Where are the electrons of Bi⁵⁵⁺?

Bi⁵⁵⁺ (nickel-like bismuth) has 28 electrons and a fixed nucleus, with H = Σᵢ(−½∇ᵢ² − 83/rᵢ) + W (continuum, nonrelativistic, atomic units), where W sums 1/rᵢⱼ over 378 pairs. Let n count the electrons within R of the nucleus. Bound ⟨n⟩ in an exact ground state, of energy E, for R = 0.024, 0.087, 0.13 and 0.28 bohr.

Bounds are rounded outwards (lower ones down, upper ones up). The gap and percentages come from the printed numbers.

The Hartree–Fock determinant [Ar] 3d¹⁰ ¹S gives E ≤ −17722. So for any number t, a lower bound L on H + tn gives, in the ground state, t⟨n⟩ ≥ L − E ≥ L + 17722. Smearing the 28 electrons to Gaussians of width s lowers their repulsion, and their difference from a screening charge (charges q shaped like exp(−r²/a²)) has a positive Coulomb energy. Dropping that square gives Onsager's inequality W ≥ Σᵢu(rᵢ) − D, with u(r) = maxₛ[Σq erf(r/√(a² + s²))/r − 1/(√(2π)s)] and D = ΣΣqq′/√(π(a² + a′²)). That leaves independent electrons, whose lowest levels we add up. At t = 0, (q, a) = (1.8, 0.018), (6.3, 0.053), (18.2, 0.14), (1.7, 0.28) gives D ≤ 2839.59 (the unrounded sum of self-energies near 71.8, 299, 944, 4.12 and cross terms near 229, 262, 12.3, 864, 42.4, 112). At a few radii, with one term for each Gaussian and the smeared electron's self-energy last, adding the terms as rounded:

r | best s | u(r) | screened charge 83 − ru
0.01 | 0.012 | 88 + 129 + 146 + 7 − 33 = 337 | 79.6
0.02 | 0.015 | 70 + 124 + 145 + 7 − 27 = 319 | 76.6
0.05 | 0.024 | 35.3 + 97.7 + 138.8 + 6.8 − 16.6 = 262.0 | 69.9
0.1 | 0.039 | 18.0 + 61.0 + 121.8 + 6.5 − 10.2 = 197.1 | 63.3
0.2 | 0.070 | 9.0 + 31.5 + 84.6 + 5.7 − 5.7 = 125.1 | 58.0
0.5 | 0.22 | 3.60 + 12.58 + 36.16 + 3.24 − 1.81 = 53.77 | 56.1

Lower bounds on the filled levels of −½∇² − 83/r + u are 1s² −3123.59, 2s² −628.97, 2p⁶ −612.63, 3s² −233.29, 3p⁶ −225.59, 3d¹⁰ −211.23, so E ≥ −15113.32 − 2839.59 ≥ −17953. That gap, 231 or 1.3% of the upper bound's size, gets divided by t, so t can't be small, while a large t distorts the atom.

The term tn is a barrier of radius R for t > 0, which bounds the count from below, and a well for t < 0, which bounds it from above. The screening is refitted each time. The table has the best t tried from a round series, and, if that gives information, a smaller and a larger one.

R | t | L | count
0.024 | 700 | −16644 | ≥ 1.5
0.024 | 1500 | −15312 | ≥ 1.6
0.024 | 3000 | −13389 | ≥ 1.4
0.024 | −500 | −18974 | ≤ 2.6
0.024 | −1000 | −20073 | ≤ 2.4
0.024 | −2000 | −22570 | ≤ 2.5
0.087 | 150 | −16509 | ≥ 8.0
0.087 | 300 | −15220 | ≥ 8.3
0.087 | 700 | −12795 | ≥ 7.0
0.087 | −100 | −19008 | ≤ 12.9
0.087 | −200 | −20150 | ≤ 12.2
0.087 | −500 | −24223 | ≤ 13.1
0.13 | 70 | −16943 | ≥ 11.1
0.13 | 150 | −15910 | ≥ 12.0
0.13 | 300 | −14195 | ≥ 11.7
0.13 | −70 | −19085 | ≤ 19.5
0.13 | −150 | −20522 | ≤ 18.7
0.13 | −300 | −23573 | ≤ 19.6
0.28 | 50 | −16613 | ≥ 22.1
0.28 | 100 | −15345 | ≥ 23.7
0.28 | 200 | −13561 | ≥ 20.8
0.28 | −1000 | −45790 | ≤ 28.1 (no information)

For the barrier of height 1500 and radius 0.024, (q, a) = (1.5, 0.02), (6.4, 0.057), (17.7, 0.14), (2.5, 0.27) gives D ≤ 2715.55 and, per electron, the lower bounds 1s² −2117.85, 2p⁶ −571.15, 2s² −545.51, 3p⁶ −214.53, 3s² −214.21, 3d¹⁰ −212.63, so H + tn ≥ −12595.52 − 2715.55 ≥ −15312. Hence ⟨n⟩ ≥ (−15312 + 17722)/1500 ≥ 1.6.

For the well of depth 1000 and radius 0.024, (q, a) = (1.9, 0.017), (6.2, 0.048), (18.9, 0.14), (0.92, 0.3) gives D ≤ 2952.00 and, per electron, the lower bounds 1s² −3894.63, 2s² −666.69, 2p⁶ −664.15, 3s² −241.57, 3p⁶ −238.29, 3d¹⁰ −210.00, so H + tn ≥ −17120.42 − 2952.00 ≥ −20073. Hence ⟨n⟩ ≤ (−20073 + 17722)/(−1000) ≤ 2.4.

Taking the best rows, and that the count lies between 0 and 28:

R | subshells with ⟨r⟩ < R | determinant's count | certified count | enclosed charge 83 − ⟨n⟩
0.024 | 1s | 2.0 | 1.6 to 2.4 | 80.6 to 81.4
0.087 | 1s 2s 2p | 10.1 | 8.3 to 12.2 | 70.8 to 74.7
0.13 | 1s 2s 2p | 15.1 | 12.0 to 18.7 | 64.3 to 71.0
0.28 | 1s 2s 2p 3s 3p 3d | 27.1 | 23.7 to 28.0 | 55.0 to 59.3

The intervals span 40%, 39%, 44% and 16% of the determinant's counts. On average at most 4.3 electrons lie beyond 0.28 bohr.